The monomer–dimer gas on a three-dimensional net with coordination 3, 4, 5 and 6

The infinite net has sites A to E in each cell (r₁,r₂,r₃). The bonds are A–B, A–C, A–E(1,−1,0), B–B(0,0,1), B–D, B–E(1,−1,0), C–D, C–D(0,−1,0), C–E, D–E, E–E(0,0,1) and their translates, where a bare letter means cell 0. Dimers cover bonds, no two sharing a site, with activity z = 1/4. Bound the pressure p = lim (ln Z)/N per site.

Bounds are rounded outwards (lower ones down, upper ones up). Gaps and percentages come from the printed numbers.

By Heilmann–Lieb the matching polynomial's roots are real, with squares x ≤ 4(6 − 1) = 20. So p is the mean of g(x) = ½ ln(1 + (1/4)x), whose derivatives alternate in sign. By Godsil, ⟨xᵏ⟩ counts closed walks of length 2k on the tree of self-avoiding paths.

From A, the paths of 1, 2, … steps number 3, 12, 45, 155, 506, and the closed walks of 2, 4, … steps 3, 3² + 4 + 3 + 5 = 21, 3³ + 2×3×12 + 4² + 3² + 5² + 45 = 194, then 2043 and 23147.
From B, the paths of 1, 2, … steps number 5, 18, 63, 209, 682, and the closed walks of 2, 4, … steps 5, 5² + 2 + 2×4 + 3 + 5 = 43, 5³ + 2×5×18 + 2² + 2×4² + 3² + 5² + 63 = 438, then 4859 and 56753.
From C, the paths of 1, 2, … steps number 4, 13, 50, 174, 579, and the closed walks of 2, 4, … steps 4, 4² + 2 + 2×3 + 5 = 29, 4³ + 2×4×13 + 2² + 2×3² + 5² + 50 = 265, then 2746 and 30725.
From D, the paths of 1, 2, … steps number 4, 15, 52, 182, 607, and the closed walks of 2, 4, … steps 4, 4² + 4 + 2×3 + 5 = 31, 4³ + 2×4×15 + 4² + 2×3² + 5² + 52 = 295, then 3130 and 35533.
From E, the paths of 1, 2, … steps number 6, 22, 68, 220, 740, and the closed walks of 2, 4, … steps 6, 6² + 2 + 4 + 2×3 + 2×5 = 58, 6³ + 2×6×22 + 2² + 4² + 2×3² + 2×5² + 68 = 636, then 7412 and 89594.
With two rings of 3 bonds per cell, the mean first departs from that on the tree of all non-reversing paths at k = 3: 368 − 6×2/5 = 1828/5.

For k = 0, 1, …, the moments mₖ = ⟨xᵏ⟩ begin 1, 22/5, 182/5, 1828/5, 4038, 235752/5, 2853824/5, 35420638/5. The means of (20 − x)xᵏ begin 78/5, 258/5, 1812/5, 3274, 168048/5, 1861216/5.

A Gauss, Radau or Lobatto rule replaces the spectrum by a few weighted nodes with the same moments up to order K, fixing none, one or both ends of x's range as nodes. The others are the roots of a polynomial that is orthogonal under the weight which vanishes at those ends. The rule integrates a Hermite interpolant of g, whose remainder has one sign, so rules with a node at 0 give lower bounds and the others upper bounds.
K = 1: Lobatto gives (39/50) g(0) + (11/50) g(20), so p ≥ 0.197.
   Gauss gives g(22/5), so p ≤ 0.371.
K = 2: Radau gives (213/455) g(0) + (242/455) g(91/11), so p ≥ 0.298.
   Radau gives 0.9346 g(43/13) + (71/1085) g(20) ≈ 0.282 + 0.059, so p ≤ 0.341.
K = 3: Lobatto gives 0.4126 g(0) + 0.56617 g(302/43) + (197/9300) g(20) ≈ 0 + 0.28697 + 0.01898, so p ≥ 0.305.
   Gauss, from the roots of 71x² − 856x + 1182, gives 0.6835 g(1.591) + 0.3165 g(10.47) ≈ 0.1144 + 0.2035, so p ≤ 0.318.
K = 4: Radau, from the roots of 1773x² − 27871x + 83249, gives 0.3022 g(0) + 0.4898 g(4.010) + 0.20802 g(11.710) ≈ 0 + 0.17006 + 0.14229, so p ≥ 0.3123.
   Radau, from the roots of 6231x² − 67447x + 78343, gives 0.63259 g(1.3233) + 0.36055 g(9.5011) + 0.006862 g(20) ≈ 0.09040 + 0.21930 + 0.00615, so p ≤ 0.3159.
K = 5: Lobatto, from the roots of 235029x² − 3423486x + 9131519, gives 0.2791 g(0) + 0.4759 g(3.516) + 0.2429 g(11.05) + 0.002149 g(20) ≈ 0 + 0.1501 + 0.1609 + 0.0019, so p ≥ 0.3129.
   Gauss, from the roots of 125769x³ − 2424672x² + 11302021x − 7451978, gives 0.4944 g(0.7867) + 0.3568 g(6.056) + 0.14876 g(12.436) ≈ 0.0444 + 0.1645 + 0.1051, so p ≤ 0.3140.

Gaps are relative to the last row's midpoint, p ≈ 0.314, and some odd K are skipped.
K | p ≥ | p ≤ | gap/p
6 | 0.31348 | 0.31382 | 0.11%
7 | 0.31353 | 0.31364 | 0.035%
8 | 0.313588 | 0.313622 | 0.011%
10 | 0.3135991 | 0.3136029 | 0.0012%
12 | 0.31360033 | 0.31360075 | 0.00013%
13 | 0.31360039 | 0.31360054 | 4.8×10⁻⁵%
These rules and 13 exact moments took 2 s. The Mayer series begins 11/20 − 91/160 + 457/480 − 2019/1024 ≈ −1.038, with growing terms. At K = 8, knowing only x ≤ 40 gives p ≤ 0.313630, and having no ceiling p ≤ 0.313639, which multiply the gap by 1.2 and 1.5.

The covered share of the sites is ρ = ⟨zx/(1 + zx)⟩. Its derivatives in x alternate too, and the rules without the top node are Padé approximants. These are the first few.
ρ ≤ 22z/(5 + 22z) ≤ 0.5239
ρ ≥ 242z/(55 + 455z) ≥ 0.3585
ρ ≤ (1562z + 5910z²)/(355 + 4280z + 5910z²) ≤ 0.4235
ρ ≥ (39006z + 290476z²)/(8865 + 139355z + 416245z²) ≥ 0.4002
ρ ≤ (2766918z + 30452826z² + 37259890z³)/(628845 + 12123360z + 56510105z² + 37259890z³) ≤ 0.4088
K = 13 gives 0.4064801 ≤ ρ ≤ 0.4064820. The Bethe approximation, which ignores rings, gives p ≈ 0.31398, and that lies 0.12% of p above the upper bound.